Electrons at fillings 1/9, 2/7 and 3/7 of bilayer graphene's N = 2 Landau level, with softened Coulomb repulsion

Spin-polarized electrons on the infinite plane are confined to bilayer graphene's N = 2 Landau level, with ν particles per flux quantum. Lengths are in magnetic lengths ℓ, and energies in e²/ℓ. The Coulomb law is softened over a length 1.5. The pair potential is v(r) = 1/√(r² + 2.25), with transform v̂(k) = 2π exp(−1.5k)/k. The level's form factor is F = 1 − (1/2)x + (1/16)x², with x = k². We bound ε, the least interaction energy per particle less the uniform mean field, in this projected model.

Bounds are rounded outwards: lower ones and their terms down, and upper ones (the trial states' energies) up. Gaps and percentages come from the printed numbers.

The guiding centres Rⱼ have a structure factor s = ⟨|Σⱼ exp(ik·Rⱼ)|²⟩/N ≥ 0, averaged over angles and without the mean density's peak. Write x = k² and [f] = ∫s f exp(−x/2) dx. A particle has on average aₘ = 2ν − 2(−1)ᵐ + [Lₘ] ≥ 0 partners of relative angular momentum m, with Laguerre's Lₘ(x). The statistics make aₘ = 0 for even m. With U = (1 − (1/2)x + (1/16)x²)² v̂/(4π), ε = ε₀ + [U]/2, where ε₀ = −½∫U exp(−x/2) dx = −0.20061, rounded down. Since s ≥ 0, any W ≤ U has [W] ≤ [U]. A certificate is a W whose moment the constraints bound from below. Interval arithmetic proves each inequality for all x > 0.

Those are the pair constraints. For three-fermion operators O, ⟨O†O + OO†⟩ ≥ 0 gives matrix conditions on the same unknowns. T2 is for a pair with odd m and a hole with angular momentum j about it, up to some m + j. Its diagonal is aₘ/4 + [ψ] ≥ 1, where ψ = 2(i!/(i + l)!) xˡ Lᵢ⁽ˡ⁾(x)² exp(−x/2), i = min(m, j) and l = |m − j|. T1 is for three particles, up to some total angular momentum, and starts with 3a₁ + a₃ ≥ 16 − 16/(3ν).

ν = 1/9.
W = 0.0847L₀ + 0.0598L₁ + 0.0386L₂ + 0.0247L₃ + 0.0144L₄ + 0.0082L₅ + 0.0037L₆ + 0.0015L₇ = 0.2356 − 0.3424x + 0.3681x²/2 − 0.2908x³/6 + 0.1634x⁴/24 − 0.0619x⁵/120 + 0.0142x⁶/720 − 0.0015x⁷/5040 ≤ U

x | 0.5 | 1 | 2 | 3.9 | 7 | 9.5 | 15
U | 0.1435 | 0.0353 | 0.0026 | 5×10⁻⁹ | 0.0011 | 0.0057 | 0.0221
W | 0.1048 | 0.0351 | −0.0071 | −0.0004 | −0.0144 | −0.0014 | −0.3058

So [W] = 0.0944 − 0.4712ν + 0.0598a₁ + 0.0247a₃ + 0.0082a₅ + 0.0015a₇, and ε ≥ −0.20061 + 0.02102 = −0.17959.

ν = 2/7.
W = 0.01286L₀ + 0.007L₁ + 0.00313L₂ + 0.00101L₃ + 0.00026L₄ + 0.00005L₅ = 0.02431 − 0.01758x + 0.00822x²/2 − 0.00255x³/6 + 0.00051x⁴/24 − 0.00005x⁵/120 ≤ U

x | 0.5 | 1 | 2.2 | 4 | 7.8 | 10 | 15 | 20.1
U | 0.1435 | 0.0353 | 0.0015 | 0 | 0.0022 | 0.0070 | 0.0221 | 0.0351
W | 0.0165 | 0.0104 | 0.0015 | −0.0024 | 0.0022 | 0.0053 | 0.0104 | −0.0183

So [W] = 0.01638 − 0.04862ν + 0.007a₁ + 0.00101a₃ + 0.00005a₅, and ε ≥ −0.20061 + 0.00124 = −0.19937.

ν = 3/7. No short certificate was found that gains much.

Upper bounds come from Hartree–Fock states. Uniform occupation gives νε₀, and each density wave adds its direct energy less its exchange.

State | ν = 1/9 | ν = 2/7 | ν = 3/7
uniform occupation | −0.0222 | −0.0573 | −0.0859
stripes | −0.1420 (period 7.1) | −0.1716 (period 5.4) | −0.1804 (period 5.1)
triangular Wigner crystal | −0.1687 | −0.1858 | −0.1865
triangular crystal of 2-particle bubbles | −0.1138 | −0.1770 | −0.1860
triangular crystal of 3-particle bubbles | – | −0.1572 | −0.1807
triangular crystal of 4-particle bubbles | – | −0.1324 | −0.1717

Optimized lower bounds follow, first from the pair constraints up to a given m, and last with one group of them left out.

Constraints | ν = 1/9 | ν = 2/7 | ν = 3/7 | Time
s ≥ 0 alone | −0.2007 | −0.2007 | −0.2007 | –
m ≤ 1 | −0.1995 | −0.2005 | −0.2007 | 0.1 s
m ≤ 3 | −0.1917 | −0.1995 | −0.2006 | 0.2 s
m ≤ 5 | −0.1841 | −0.1994 | −0.2005 | 0.2 s
m ≤ 7 | −0.1790 | −0.1993 | −0.2005 | 0.2 s
m ≤ 11 | −0.1749 | −0.1992 | −0.2005 | 0.2 s
m ≤ 15 | −0.1743 | −0.1992 | −0.2005 | 0.3 s
m ≤ 19 | −0.1743 | −0.1992 | −0.2005 | 0.3 s
pairs and T1 to 15 | −0.1743 | −0.1992 | −0.2003 | 0.4 s
pairs and T2 to 4 | −0.1743 | −0.1992 | −0.2005 | 0.3 s
pairs and T2 to 10 | −0.1743 | −0.1982 | −0.1994 | 0.6 s
pairs and T1 to 15 and T2 to 16 | −0.1743 | −0.1970 | −0.1986 | 2.4 s
m ≤ 19 without the statistics' zeros | −0.1743 | −0.1993 | −0.2005 | –
m ≤ 19 without aₘ ≥ 0 | −0.2006 | −0.2006 | −0.2006 | –

With gaps relative to the best trial state's gain over uniform occupation:
At ν = 1/9, −0.1743 ≤ ε ≤ −0.1687 (3.8%); T1 and T2 add nothing visible to the pair constraints.
At ν = 2/7, −0.1970 ≤ ε ≤ −0.1858 (8.7%); T1 and T2 close 16% of the gap that pairs leave.
At ν = 3/7, −0.1986 ≤ ε ≤ −0.1865 (12%); T1 and T2 close 14% of the gap that pairs leave.

The first amplitudes at the relaxations' optima are uncertified, and 0 means under 0.0005. They're left out for ν = 3/7.

m | 1 | 3 | 5 | 7
pseudopotential Vₘ | 0.323 | 0.254 | 0.211 | 0.183
ν = 1/9: aₘ with pair constraints | 0 | 0 | 0 | 0
with T1 and T2 | 0 | 0 | 0 | 0
in the best trial state | 0 | 0.0007 | 0.01 | 0.06
ν = 2/7: aₘ with pair constraints | 0 | 0 | 2.73 | 3.58
with T1 and T2 | 0 | 0.83 | 1.82 | 0.62
in the best trial state | 0.13 | 0.90 | 1.81 | 1.74